Sums of squares for the gap of a 6-state chain with a matrix-product ground state

On an infinite chain with the states |0⟩, |1⟩, |2⟩, |3⟩, |4⟩, |5⟩, Ω has amplitudes ⋯A(s₁)A(s₂)⋯, where
A(0) = [[0,0,2], [0,0,0], [0,0,0]]
A(1) = [[1,0,0], [0,−1,0], [0,0,1]]
A(2) = [[0,0,0], [0,0,0], [1,0,0]]
A(3) = [[0,0,0], [1,0,0], [0,2,0]]
A(4) = [[0,2,0], [0,0,2], [0,0,0]]
A(5) = [[0,0,0], [1,0,0], [0,0,0]]
In H = Σhᵢ, each h projects 2 adjacent sites on the kernel of their density matrix in Ω. Bound the bulk gap Δ.

All bounds are rounded outwards (lower ones down, upper ones up). The percentage width comes from the printed bounds, as does the percentage after “at least”, which is rounded down.

The entries of A(s₁)A(s₂) give the 2-site states that occur in Ω:
(1,1): 2|02⟩ + |11⟩ + 2|43⟩ + 2|45⟩
(1,2): 4|03⟩ + 2|14⟩ − 2|41⟩
(1,3): 2|01⟩ + 2|10⟩ + 4|44⟩
(2,1): −|13⟩ − |15⟩ + |31⟩ + 2|42⟩ + |51⟩
(2,2): |11⟩ + 2|34⟩ + 4|43⟩ + 2|54⟩
(2,3): −2|14⟩ + 2|30⟩ + 2|41⟩ + 2|50⟩
(3,1): |12⟩ + |21⟩ + 2|33⟩ + 2|35⟩
(3,2): 2|13⟩ + 2|24⟩ − 2|31⟩
(3,3): |11⟩ + 2|20⟩ + 4|34⟩
They span 9 of 36 dimensions. Products of length 2 span all 3×3 matrices and 3 sites have exactly 9 zero-energy states. So on any longer stretch those differ only by their end indices, and Ω is the infinite chain's only one. The range of h, split into the parts P that it does not mix, is the orthogonal complement, spanned by these orthogonal vectors (squared norms in brackets):
P₁: φ₁ = |00⟩ (1); φ₂ = |04⟩ (1); φ₃ = |05⟩ (1); φ₄ = |22⟩ (1); φ₅ = |23⟩ (1); φ₆ = |25⟩ (1); φ₇ = |32⟩ (1); φ₈ = |40⟩ (1); φ₉ = |52⟩ (1); φ₁₀ = |53⟩ (1); φ₁₁ = |55⟩ (1)
P₂: φ₁₂ = |01⟩ − |10⟩ (2); φ₁₃ = |01⟩ + |10⟩ − |44⟩ (3)
P₃: φ₁₄ = |02⟩ − |45⟩ (2); φ₁₅ = 2|20⟩ − |34⟩ + |54⟩ (6); φ₁₆ = |02⟩ − 4|11⟩ + |34⟩ + |45⟩ + |54⟩ (20); φ₁₇ = 21|02⟩ + 36|11⟩ − 40|20⟩ + 11|34⟩ − 60|43⟩ + 21|45⟩ + 91|54⟩ (15780)
P₄: φ₁₈ = |14⟩ + |41⟩ (2); φ₁₉ = |30⟩ − |50⟩ (2); φ₂₀ = |03⟩ − |14⟩ − |30⟩ + |41⟩ − |50⟩ (5)
P₅: φ₂₁ = |12⟩ − |21⟩ (2); φ₂₂ = |33⟩ − |35⟩ (2); φ₂₃ = 2|12⟩ + 2|21⟩ − |33⟩ − |35⟩ (10)
P₆: φ₂₄ = |13⟩ + |31⟩ (2); φ₂₅ = |15⟩ + |51⟩ (2); φ₂₆ = |15⟩ + |42⟩ − |51⟩ (3); φ₂₇ = 3|13⟩ − |15⟩ − 6|24⟩ − 3|31⟩ + 2|42⟩ + |51⟩ (60)

The transfer map E(X) = ΣA(s)XA(s)ᵀ is [[1,4,4], [2,1,4], [1,4,1]] on X₁₁,X₂₂,X₃₃, [[−1,4], [2,−1]] on X₁₂,X₂₃ (likewise transposed) and 1 on X₁₃ (likewise transposed). From (x + 3)(x + 1)(x − 1)²(x − 7)(x² + 2x − 7)² = 0 its top eigenvalue is λ = 7, with left eigenvector L = diag(1, 2, 2) and right R = diag(10, 8, 7). The next in modulus is −3.83, so the correlation length is 1.66.

Upper bound. Superpose, with phases zˣ = e^(ikx), the states in which site x has B in place of A, where B(0) = 2e₁₂ + 2e₂₃, B(1) = e₂₁ + e₃₂, B(2) = 0, B(3) = 0, B(4) = 4e₂₂, B(5) = 0 in matrix units eᵢⱼ. A term of H feels only the copies with B under it, and each φ with N ≠ 0 contributes:
φ | N = ⟨φ|BA + zAB⟩ | tr(N†LNR)/‖φ‖²
φ₂ | 4e₁₃ | 112
φ₃ | 2e₁₁ | 40
φ₈ | 4ze₁₃ | 112
φ₁₂ | −2e₁₂ + 2ze₂₃ | 44
φ₁₃ | (−2−4z)e₁₂ + (−4−2z)e₂₃ | 440/3 + (352/3) cos k
φ₁₄ | −2e₂₁ | 40
φ₁₅ | −4ze₃₂ | 128/3
φ₁₆ | (2+4z)e₂₁ + (4+4z)e₃₂ | 228/5 + (208/5) cos k
φ₁₇ | (−78−36z)e₂₁ + (−36+44z)e₃₂ | 12.63 + (5136/1315) cos k
φ₁₈ | 2ze₁₁ + (−2−2z)e₂₂ + 2e₃₃ | 112 + 64 cos k
φ₁₉ | 4ze₃₃ | 112
φ₂₀ | (2+2z)e₁₁ + (−2+2z)e₂₂ + (−2−4z)e₃₃ | 488/5 + (176/5) cos k
φ₂₄ | (1+2z)e₃₁ | 50 + 40 cos k
φ₂₅ | e₃₁ | 10
φ₂₆ | e₃₁ | 20/3
φ₂₇ | (2−6z)e₃₁ | 40/3 − 8 cos k
The sum 997.16 + 294.04 cos k, over λ²tr(LR) = 1960, is the energy per site: 0.3587 at k = π. Copies 0,1,2,3 sites apart overlap by 19/14, −19/98, 0.359, −0.130, and the Fourier sum of all overlaps is the squared norm per site, 31/10. So Δ ≤ 0.116. The single mode Σₓe^(ikx)(Oₓ − ⟨O⟩)Ω with O = |3⟩⟨2| and k = π gives 0.418. Optimizing B on 1, 2 sites (45, 270 parameters, 0.2 s) gives Δ ≤ 0.115, 0.0996 at k = π.

Lower bounds. Let εₘ be the least nonzero level of m consecutive terms with open ends. Terms more than 1 apart commute, so their products are ≥ 0, and ‖h‖ ≤ 1. Squaring the block and adding its translates, as Knabe did, then gives Δ ≥ (mεₘ − 1)/(m − 1), which no length below makes positive. More flexibly, a semidefinite program makes Σᵢⱼhᵢhⱼ/(m − |i − j|) − γΣhᵢ/m + Y⊗1 − 1⊗Y ≥ 0 on the block, where Y acts on the excited states of m − 1 terms, within each class of strings that they connect. Over all translates Y cancels and only distant products are missing, so H² ≥ γH and Δ ≥ γ.
m | largest matrix | εₘ ≥ | unknowns in Y | γ | seconds
2 | 35 | 0.2053 | 46 | fails (≈ −0.33) | 0.09
3 | 182 | 0.1807 | 2325 | 0.0653 | 6

What mattered at m = 3. Each version of that inequality is limited by a worst block state (uncertified), whose products at distance 0, 1, … add up to about the best γ, in units of its energy. With Y = 0 it has 37, 52, 11% of its energy on successive terms, whereas Y forces equal shares.
version | % of its energy in the leading parts of h | products by distance | γ
Y = 0 | P₁: 26, P₃: 25, P₄: 22, P₆: 12, the rest: 15 | 1.000, −1.200, 0.035 | none
no products beyond distance 1 | P₄: 33, P₁: 29, P₃: 18, P₂: 9, the rest: 11 | 1.000, −1.197 | none
full | P₁: 37, P₄: 24, P₃: 16, P₂: 11, the rest: 12 | 1.0000, −0.9903, 0.0556 | 0.0653
The best trial state puts 38, 11, 16, 28, 1, 6% of its energy in P₁, P₂, P₃, P₄, P₅, P₆.

So 0.0653 ≤ Δ ≤ 0.0996, a width of 34% of the upper bound. The level ε₃ exceeds Δ by at least 81%. A ring of 5 sites has gap 0.195 (uncertified), but these bounds are for the infinite chain.